Consistent marginals for the spin-(½, 1) XXZ two-leg ladder with rhombic anisotropy

Each cell n ∈ ℤ has spins aₙ and bₙ of lengths ½ and 1 (ħ = 1), and

H = Σₙ [aˣₙaˣₙ₊₁ + aʸₙaʸₙ₊₁ + bˣₙbˣₙ₊₁ + bʸₙbʸₙ₊₁ + 0.5 (aᶻₙaᶻₙ₊₁ + bᶻₙbᶻₙ₊₁ + aᶻₙbᶻₙ) + aˣₙbˣₙ + aʸₙbʸₙ − 0.25 [(bˣₙ)² − (bʸₙ)²]].

Bound the ground-state energy per cell, e, by requiring a cluster's density matrix to look translation invariant.

Gaps and percentages come from the printed, rounded numbers, unless stated otherwise.

On the consecutive sites b₁, a₂, b₂, a₃, b₃ (written b₁…b₃), sharing each term equally among its copies gives

K = aˣ₂aˣ₃ + aʸ₂aʸ₃ + (1/2) (bˣ₁bˣ₂ + bʸ₁bʸ₂ + bˣ₂bˣ₃ + bʸ₂bʸ₃ + aᶻ₂aᶻ₃ + aˣ₂bˣ₂ + aʸ₂bʸ₂ + aˣ₃bˣ₃ + aʸ₃bʸ₃) + (1/4) (bᶻ₁bᶻ₂ + bᶻ₂bᶻ₃ + aᶻ₂bᶻ₂ + aᶻ₃bᶻ₃) − (1/12) [(bˣ₁)² − (bʸ₁)² + (bˣ₂)² − (bʸ₂)² + (bˣ₃)² − (bʸ₃)²],

whose translates add up to H. The sectors of K begin at −2.3289 for even parity of the number of steps down from all spins up and −2.287 for odd. So e ≥ −2.3289 (bounds are verified and rounded outwards). Averaged over translations, the true state has the same reduced density matrix (marginal) on b₁a₂b₂ and b₂a₃b₃, and minimizing ⟨K⟩ under that condition raises the bound to −2.2684. To see what matters, each row below requires one more operator to have the same mean on all its copies in the cluster. Each was picked for its gain and simplicity, from up to 13 tried at that step.

operator | copies' means in the previous optimal density matrix | e ≥ | part of the full gain so far | lost if only this row is dropped (from unrounded values)
(bˣₙ)² | 0.870, 0.809, 0.842 | −2.31501 | 23% | 42%
aˣₙbˣₙ + aʸₙbʸₙ | −0.475, −0.532 | −2.3008 | 46% | 5%
bᶻₙaᶻₙ₊₁ | −0.013, 0.030 | −2.2937 | 58% | 33%
(bˣₙ)² − (bʸₙ)² | 0.139, 0.185, 0.150 | −2.2904 | 64% | 23%
bᶻₙbᶻₙ₊₁ | −0.226, −0.161 | −2.2848 | 73% | 11%
bʸₙaʸₙ₊₁ | 0.128, 0.155 | −2.2787 | 83% | 10%
bˣₙbˣₙ₊₁ + bʸₙbʸₙ₊₁ | −1.144, −1.164 | −2.2742 | 90% | 7%

The multipliers of these conditions add terms that cancel between translates. Rounded, they give the certificate

K′ = aˣ₂aˣ₃ + aʸ₂aʸ₃ + 0.9 (bˣ₁bˣ₂ + bʸ₁bʸ₂) + 0.1 (bˣ₂bˣ₃ + bʸ₂bʸ₃) + 0.5 aᶻ₂aᶻ₃ − 0.3 bᶻ₁bᶻ₂ + 0.8 bᶻ₂bᶻ₃ + 0.65 (aˣ₂bˣ₂ + aʸ₂bʸ₂) + 0.35 (aˣ₃bˣ₃ + aʸ₃bʸ₃) + 0.25 aᶻ₂bᶻ₂ + 0.25 aᶻ₃bᶻ₃ − 0.45 [(bˣ₁)² − (bʸ₁)²] + 0.1 [(bˣ₂)² − (bʸ₂)²] + 0.1 [(bˣ₃)² − (bʸ₃)²] + 0.95 (bˣ₁)² − 0.6 (bˣ₂)² − 0.35 (bˣ₃)² − 0.75 bᶻ₁aᶻ₂ + 0.75 bᶻ₂aᶻ₃ − 0.45 bʸ₁aʸ₂ + 0.45 bʸ₂aʸ₃.

The sectors of K′ begin at −2.27461 for even parity and −2.272 for odd. So e ≥ −2.2747. The last row's −2.2742 uses the multipliers before rounding, and the full −2.2684 uses all the conditions, in separate certificates.

Matrix-product states of bond dimension χ give e ≤ −2.071 (χ = 2), −2.130 (χ = 4) and −2.135 (χ = 8 to 32). The best product state found has −1.878, so the correlation energy is about 0.257. The table's three lower bounds impose no condition, equal means for the terms of H, and equal marginals. The gap from the third to −2.135 is given relative to the correlation energy.

best cluster tried of each length | states | no condition | terms of H | marginals | gap | time
a₁…b₂ | 36 | −2.594 | −2.594 | −2.594 | 179% | 0.5 s
b₁…b₃ | 108 | −2.3289 | −2.308 | −2.2684 | 52% | 0.1 s
a₁…b₃ | 216 | −2.258 | −2.207 | −2.201 | 26% | 0.5 s
a₁…a₄ | 432 | −2.253 | −2.207 | −2.178 | 17% | 3 s

Hence −2.178 ≤ e ≤ −2.135. The lower bound comes from the marginals on a₁…a₄, by a separate certificate that is not printed. On a₁…a₄, operators outside H close 40% of the gap left at −2.207.

uncertified mean (a selection) | optimum on 5 spins | on 7 | trial state
aˣₙaˣₙ₊₁ + aʸₙaʸₙ₊₁ | −0.391 | −0.288 | −0.278
bˣₙbˣₙ₊₁ + bʸₙbʸₙ₊₁ | −1.158 | −1.095 | −1.055
aᶻₙaᶻₙ₊₁ | −0.149 | −0.067 | −0.059
bᶻₙbᶻₙ₊₁ | −0.211 | −0.200 | −0.173
aˣₙbˣₙ + aʸₙbʸₙ | −0.463 | −0.550 | −0.549
aᶻₙbᶻₙ | −0.058 | −0.109 | −0.104
(bˣₙ)² − (bʸₙ)² | 0.187 | 0.224 | 0.346
(bˣₙ)² | 0.841 | 0.848 | 0.904

The optimum has entropy 0.67 bits on b₁…b₃ but 2.05 on b₁a₂b₂, a drop that no translation-invariant state can have. On a₁…a₄ the drop is 0.64 bits.

With coefficient g on O = (bˣₙ)² − (bʸₙ)², equal marginals within a₁…b₃ and freshly optimized trial states with χ ≤ 16 give:

g | e ≥ | e ≤ | product state | gap | ⟨O⟩ at the optimum | in the trial state
−0.125 | −2.181 | −2.096 | −1.813 | 30% | 0.107 | 0.278
−0.25 | −2.201 | −2.135 | −1.878 | 26% | 0.205 | 0.346
−0.375 | −2.232 | −2.182 | −1.945 | 21% | 0.287 | 0.393
−0.5 | −2.272 | −2.233 | −2.012 | 18% | 0.354 | 0.429
−0.75 | −2.373 | −2.348 | −2.153 | 13% | 0.451 | 0.486